Handy–Bessis bounds for the well cosh x

A particle on the whole line has H = ½p² + V, with V = cosh x and ħ = m = 1. Bound the lowest level, E₀.

Bounds are rounded outwards (lower ones down, upper ones up). Widths and widening factors come from the printed numbers.

In z = eˣ the potential is 0.5z + 0.5z⁻¹, and a prime is d/dx = z d/dz. The lowest state has no node, so μₜ = ∫zᵗψ dx are the moments of a positive measure. For a test function h, (H − E)h = R with
  R = −0.5h″ + (0.5z + 0.5z⁻¹ − E)h.
At E = E₀, ∫Rψ dx = 0. Taking h = zᵗ for any integer t gives
  0.5μₜ₊₁ − [0.5t² + E]μₜ + 0.5μₜ₋₁ = 0
With μ₀ = 1 and μ₋ₜ = μₜ, in terms of E alone,
  μ₁ = E
  μ₂ = −1 + E + 2E²
  μ₃ = −4 + E + 10E² + 4E³
  μ₄ = −35 + 90E² + 56E³ + 8E⁴
  μ₅ = −556 − 71E + 1430E² + 1072E³ + 240E⁴ + 16E⁵

Their Hankel matrix must be positive, also when weighted by z. Where that fails, some h has R > 0, which the integral above forbids at E₀. At E = 1.17,
  h = z² − 10z + 50 − 10z⁻¹ + z⁻²
  h″ = 4z² − 10z − 10z⁻¹ + 4z⁻²
  R = 0.5z³ − 8.17z² + 42.2z − 68.5 + 42.2z⁻¹ − 8.17z⁻² + 0.5z⁻³
R is positive for z > 0, with minimum 0.56 at z ≈ 1.00. As h > 0 too, the local energy E + R/h exceeds E, and E₀ > 1.17 (Barta).
At E = 1.2,
  h = z⁴ − 100z³ + 6000z² − 60000z + 280000 − 60000z⁻¹ + 6000z⁻² − 100z⁻³ + z⁻⁴
  h″ = 16z⁴ − 900z³ + 24000z² − 60000z − 60000z⁻¹ + 24000z⁻² − 900z⁻³ + 16z⁻⁴
  R = 0.5z⁵ − 59.2z⁴ + 3570.5z³ − 49250z² + 245000z − 396000 + 245000z⁻¹ − 49250z⁻² + 3570.5z⁻³ − 59.2z⁻⁴ + 0.5z⁻⁵
R is positive for z > 0, with minimum 2500 at z ≈ 1.00. Also h > 0, so E₀ > 1.2.
The table has the best bounds found as more moments are used, each with an exactly checked h. Diagonalization guides the search for E. The interval's width is relative to the first excitation energy, E₁ − E₀ ≈ 1.11.

moments | matrix size | E₀ | width | seconds
z⁻¹ to z | 2 | ≥ 0.99 | — | 0.02
z⁻² to z² | 3 | ≥ 0.99 | — | 0.02
z⁻³ to z³ | 4 | ≥ 1.20 | — | 0.02
z⁻⁴ to z⁴ | 5 | [1.20, 3.02] | 1.6 | 0.03
z⁻⁵ to z⁵ | 6 | [1.31, 3.02] | 1.5 | 0.03
z⁻⁶ to z⁶ | 7 | [1.31, 2.01] | 0.63 | 0.04
z⁻⁷ to z⁷ | 8 | [1.37, 2.01] | 0.58 | 0.04
z⁻⁸ to z⁸ | 9 | [1.37, 1.78] | 0.37 | 0.05
z⁻¹⁰ to z¹⁰ | 11 | [1.41, 1.68] | 0.24 | 0.08
z⁻¹² to z¹² | 13 | [1.44, 1.64] | 0.18 | 0.1
z⁻¹⁴ to z¹⁴ | 15 | [1.46, 1.61] | 0.14 | 0.2
z⁻¹⁶ to z¹⁶ | 17 | [1.47, 1.59] | 0.11 | 0.3

With moments from z⁻¹⁶ to z¹⁶: leaving out the matrix weighted by z widens the interval to [1.29, 1.59], by a factor of 2.5.